Lowest level of a quantum-well structure with 150 meV barriers

In this cross-section the outer rectangles reach to infinity. The inner columns are 5, 6 and 5 nm wide, and the inner rows, from the top, 6 and 4 nm high.

  1   [2]   3   [4]   5
 [6]  [7]  [8]  [9]  10
 11  [12] [13] [14]  15
 16  [17]  18   19   20

Brackets mark the well material, with V = 0 and effective mass m = 0.067. Elsewhere V = 150 meV and m = 0.084. Bound the lowest level E of −∇·c∇ + V in the plane, where c = (38.1/m) meV·nm², and its binding energy below the continuum of the quantum wells. Where is the coarse lower bound's slack?

Bounds, including those on the binding energy, are rounded outwards (lower ones down, upper ones up). Gaps and binding energies come from the printed bounds.

In meV and nm, c = 568.7 in the well and 453.6 outside. Motion along any one column or row costs at least that line's one-dimensional lowest level ε.

line | well widths | ε ≥
column 1, 6, 11, 16 | 6 nm | 50.7
column 2, 7, 12, 17 | unbounded | 0
column 3, 8, 13, 18 | 10 nm | 26.9
column 4, 9, 14, 19 | unbounded | 0
column 5, 10, 15, 20 | no well | 150
row 1, 2, 3, 4, 5 | 5 nm and 5 nm | 58.8
row 6, 7, 8, 9, 10 | unbounded | 0
row 11, 12, 13, 14, 15 | 16 nm | 13.4
row 16, 17, 18, 19, 20 | 5 nm | 61.3

The outermost lines put the continuum's edge between 50.7143 and 50.7144. With ε as the potential along the other axis, and the smaller c throughout, the adiabatic bound is E ≥ 22.4 by columns and 21.7 by rows. Hard walls around a 16×10 nm rectangle give E ≤ 568.7×89π²/6400 ≤ 78.1, too high to show binding.

Hersch's method gives each shared border its own number p, and adds p∫ψ² over that border to the energy on one side and −p∫ψ² on the other, which changes nothing in total. Each rectangle then separates into intervals with these Robin coefficients at their ends (c∂ψ/∂n + pψ = 0), and E is at least the lowest rectangle's level. The table gives each interval's two coefficients and its ground state, with rounded constants and coordinates measured within the rectangle, and adds up the exact levels, each rounded down.

rectangle | x ends: ground state | y ends: ground state | level ≥
1 | (open, −156): exp(0.344x) | (−172, open): exp(−0.379y) | 150 − 53.7 − 65.3 = 31.0
2 | (156, 132): cos(0.288x − 0.76) | (−96, open): exp(−0.169y) | 47.1 − 16.3 = 30.8
3 | (−132, −100): cosh(0.341(6−x) − 0.77) | (−172, open): exp(−0.379y) | 150 − 52.7 − 65.3 = 32.0
4 | (100, 226): cos(0.294x − 0.54) | (−102, open): exp(−0.179y) | 49.2 − 18.3 = 30.9
5 | (−226, open): exp(−0.498x) | (−54, open): exp(−0.119y) | 150 − 112.7 − 6.5 = 30.8
6 | (open, −82): exp(0.144x) | (164, 172): cos(0.274y − 0.81) | −11.9 + 42.7 = 30.8
7 | (82, −2): cos(0.149x − 0.77) | (34, 96): cos(0.179y − 0.32) | 12.6 + 18.3 = 30.9
8 | (2, 48): cos(0.112x − 0.031) | (30, 172): cos(0.205y − 0.25) | 7.1 + 23.8 = 30.9
9 | (−48, 244): sin(0.143(5−x) + 0.32) | (36, 102): cos(0.184y − 0.33) | 11.6 + 19.2 = 30.8
10 | (−244, open): exp(−0.538x) | (32, 54): cos(0.169y − 0.40) | 150 − 131.3 + 12.8 = 31.5
11 | (open, −156): exp(0.344x) | (60, −164): cosh(0.379y + 0.36) | 150 − 53.7 − 65.1 = 31.2
12 | (156, 2): cos(0.194x − 0.95) | (104, −34): cos(0.130y − 0.95) | 21.5 + 9.6 = 31.1
13 | (−2, 62): cos(0.119x + 0.030) | (202, −30): sin(0.200y + 0.51) | 8.0 + 22.7 = 30.7
14 | (−62, 246): sin(0.106(5−x) + 0.24) | (246, −36): sin(0.207y + 0.45) | 6.4 + 24.3 = 30.7
15 | (−246, open): exp(−0.542x) | (154, −32): sin(0.178y + 0.48) | 150 − 133.5 + 14.3 = 30.8
16 | (open, −224): exp(0.494x) | (open, −60): exp(0.132y) | 150 − 110.7 − 8.0 = 31.3
17 | (224, 106): cos(0.297x − 0.92) | (open, −104): exp(0.183y) | 50.1 − 19.1 = 31.0
18 | (−106, 18): cosh(0.251(6−x) + 0.16) | (open, −202): exp(0.445y) | 150 − 28.6 − 90.0 = 31.4
19 | (−18, 174): sin(0.183(5−x) + 0.44) | (open, −246): exp(0.542y) | 150 + 15.1 − 133.5 = 31.6
20 | (−174, open): exp(−0.384x) | (open, −154): exp(0.340y) | 150 − 66.8 − 52.3 = 30.9

Hence E ≥ 30.7, set by rectangles 13 and 14. Subdividing tightens this. Each row below uses the optimal p on its grid for the lower bound, and Rayleigh–Ritz with piecewise biquadratic functions for the upper one. Those end in exponential tails.

parts per inner side | per open side | numbers p | lower | upper | gap/binding | time
1 | 1 | 31 | 31.00 | 33.98 | 16% | 10 ms
2 | 2 | 142 | 31.63 | 32.11 | 2.5% | 30 ms
4 | 4 | 604 | 31.800 | 31.880 | 0.42% | 80 ms
8 | 8 | 2488 | 31.851 | 31.873 | 0.12% | 0.3 s
16 | 17 | 10676 | 31.8664 | 31.8716 | 0.028% | 2.1 s

It binds by 18.8427 to 18.8480 meV (the table divides by the first), where the adiabatic bound allows 28.4 and the certificate 20.1.

With undivided rectangles, the best p makes all 20 levels equal, and their Lagrange multipliers act as probabilities. On the best trial state the 20 inequalities have a total slack of 31.8716 − 31.00 ≈ 0.87. The shares, uncertified, are:

rectangle | multiplier | trial probability | slack
8 | 23.4% | 24.1% | 4.0%
7 | 18.3% | 19.1% | 6.4%
13 | 12.1% | 12.3% | 2.5%
12 | 9.0% | 9.0% | 3.9%
9 | 7.8% | 8.2% | 2.9%
6 | 8.1% | 7.0% | 8.8%
2 | 5.6% | 4.6% | 8.7%
14 | 3.4% | 3.7% | 0.3%
17 | 3.5% | 2.9% | 5.3%
3 | 2.0% | 2.3% | 15.6%
4 | 2.1% | 1.9% | 5.4%
18 | 1.3% | 1.4% | 12.0%
11 | 1.1% | 1.2% | 11.6%
1 | 1.0% | 1.0% | 10.6%
19 | 0.3% | 0.3% | 0.6%
16 | 0.3% | 0.3% | 1.0%
the other four together | 0.7% | 0.7% | 0.4%